A one-dimensional mixture of three Bose gases with contact repulsion

Spinless particles fill an infinite line, with ħ = 1, total density 1 and pair potentials λc δ(x − x′). We bound the ground-state energy per particle, E, at λ = 0.05, 0.2, 0.5 and 5.

Species | Density | Mass | c with A | c with B | c with C
A (boson) | 0.2 | 1 | 5 | 3 | 1
B (boson) | 0.6 | 1 | 3 | 3 | 3
C (boson) | 0.2 | 1 | 1 | 3 | 8

Bounds on E and e(γ) are rounded outwards (lower ones down, upper ones up). Gaps come from the printed numbers.

A Lieb–Liniger gas of density n, inverse mass μ and coupling g has the energy density μn³e(γ)/2, with γ = g/(μn). Here e rises from γ at weak coupling to π²/3, and is enclosed from its integral equation, at the unrounded γ. The lowest state of any symmetry is bosonic, so this is a lower bound for any set of species that share μ and g. Split H into such pieces, where the μ's of those that hold a species add to at most its 1/mass, and the g's of those that hold a pair to at most its λc. The pieces' energies add to a lower bound.

λ | Piece | n | μ | g | γ | e(γ) ≥ | Energy
0.05 | ABC | 1 | 0.31 | 0.05 | 0.161 | 0.13548 | 0.02100
0.05 | AB | 0.8 | 0.49 | 0.071 | 0.181 | 0.15052 | 0.01888
0.05 | BC | 0.8 | 0.198 | 0.029 | 0.183 | 0.15199 | 0.00770
0.05 | A | 0.2 | 0.2 | 0.129 | 3.23 | 1.4094 | 0.00113
0.05 | C | 0.2 | 0.492 | 0.321 | 3.26 | 1.4186 | 0.00279
So E ≥ 0.0515. Unused coupling: AB 0.029, BC 0.071.
0.2 | ABC | 1 | 0.36 | 0.2 | 0.556 | 0.3995 | 0.0719
0.2 | AB | 0.8 | 0.46 | 0.28 | 0.761 | 0.5161 | 0.0608
0.2 | BC | 0.8 | 0.18 | 0.116 | 0.806 | 0.5400 | 0.0249
0.2 | A | 0.2 | 0.18 | 0.52 | 14.4 | 2.549 | 0.0018
0.2 | C | 0.2 | 0.46 | 1.284 | 14.0 | 2.529 | 0.0047
So E ≥ 0.164. Unused coupling: AB 0.12, BB 0.004, BC 0.284.
0.5 | ABC | 1 | 0.38 | 0.5 | 1.32 | 0.7847 | 0.1491
0.5 | AB | 0.8 | 0.44 | 0.71 | 2.02 | 1.056 | 0.1189
0.5 | BC | 0.8 | 0.179 | 0.289 | 2.02 | 1.056 | 0.0484
0.5 | A | 0.2 | 0.18 | 1.29 | 35.8 | 2.952 | 0.0021
0.5 | B | 0.6 | 0.001 | 0.001 | 1.67 | 0.9283 | 0.0001
0.5 | C | 0.2 | 0.441 | 3.211 | 36.4 | 2.957 | 0.0052
So E ≥ 0.323. Unused coupling: AB 0.29, BC 0.711.
5 | ABC | 1 | 0.63 | 5 | 7.94 | 2.140 | 0.6741
5 | AB | 0.8 | 0.27 | 7.1 | 32.9 | 2.924 | 0.2021
5 | BC | 0.8 | 0.1 | 2.88 | 36.0 | 2.953 | 0.0756
5 | A | 0.2 | 0.1 | 12.9 | 645 | 3.269 | 0.0013
5 | C | 0.2 | 0.27 | 32.12 | 595 | 3.267 | 0.0035
So E ≥ 0.956. Unused coupling: AB 2.9, BB 0.02, BC 7.12.

From above, a group of species shares one Lieb–Liniger wavefunction, with μ averaged over its particles and g over its pairs. Groups that overlap are independent, and add the mean field λc n n′ for each two of their species. Separate domains divide the line; n is then the density inside one, and its energy is weighted by its share.

λ | Group | Domain (share) | n | μ | g | γ | e(γ) ≤ | Energy
0.05 | AB | 1 (1) | 0.8 | 1 | 5/32 | 0.195 | 0.1612 | 0.04127
0.05 | C | 1 (1) | 0.2 | 1 | 0.4 | 2.00 | 1.051 | 0.00420
Mean field adds 0.02000, so E ≤ 0.0655.
0.2 | A | 1 (0.41) | 20/41 | 1 | 1 | 2.05 | 1.068 | 0.0254
0.2 | C | 1 (0.41) | 20/41 | 1 | 1.6 | 3.28 | 1.424 | 0.0339
0.2 | B | 2 (0.59) | 60/59 | 1 | 0.6 | 0.590 | 0.4200 | 0.1303
Mean field adds 0.0195, so E ≤ 0.210.
0.5 | A | 1 (0.39) | 20/39 | 1 | 2.5 | 4.88 | 1.748 | 0.0460
0.5 | C | 1 (0.39) | 20/39 | 1 | 4 | 7.80 | 2.127 | 0.0559
0.5 | B | 2 (0.61) | 60/61 | 1 | 1.5 | 1.53 | 0.8726 | 0.2533
Mean field adds 0.0513, so E ≤ 0.407.
5 | ABC | 1 (1) | 1 | 1 | 15.6 | 15.6 | 2.595 | 1.2975
So E ≤ 1.298.

Method | λ = 0.05 | λ = 0.2 | λ = 0.5 | λ = 5
E ≥, pieces of one species (0.02 s per λ) | 0.0289 | 0.084 | 0.151 | 0.330
E ≥, pieces of up to two species (0.05 s) | 0.0460 | 0.144 | 0.277 | 0.734
E ≥, pieces of up to three species (0.07 s) | 0.0515 | 0.164 | 0.323 | 0.956
E ≤, all independent | 0.0670 | 0.237 | 0.532 | 4.131
E ≤, one group | 0.0658 | 0.220 | 0.444 | 1.298
E ≤, all apart | 0.0849 | 0.272 | 0.523 | 1.350
E ≤, best grouping | 0.0655 | 0.210 | 0.407 | 1.298
best gap/upper bound | 21% | 22% | 21% | 26%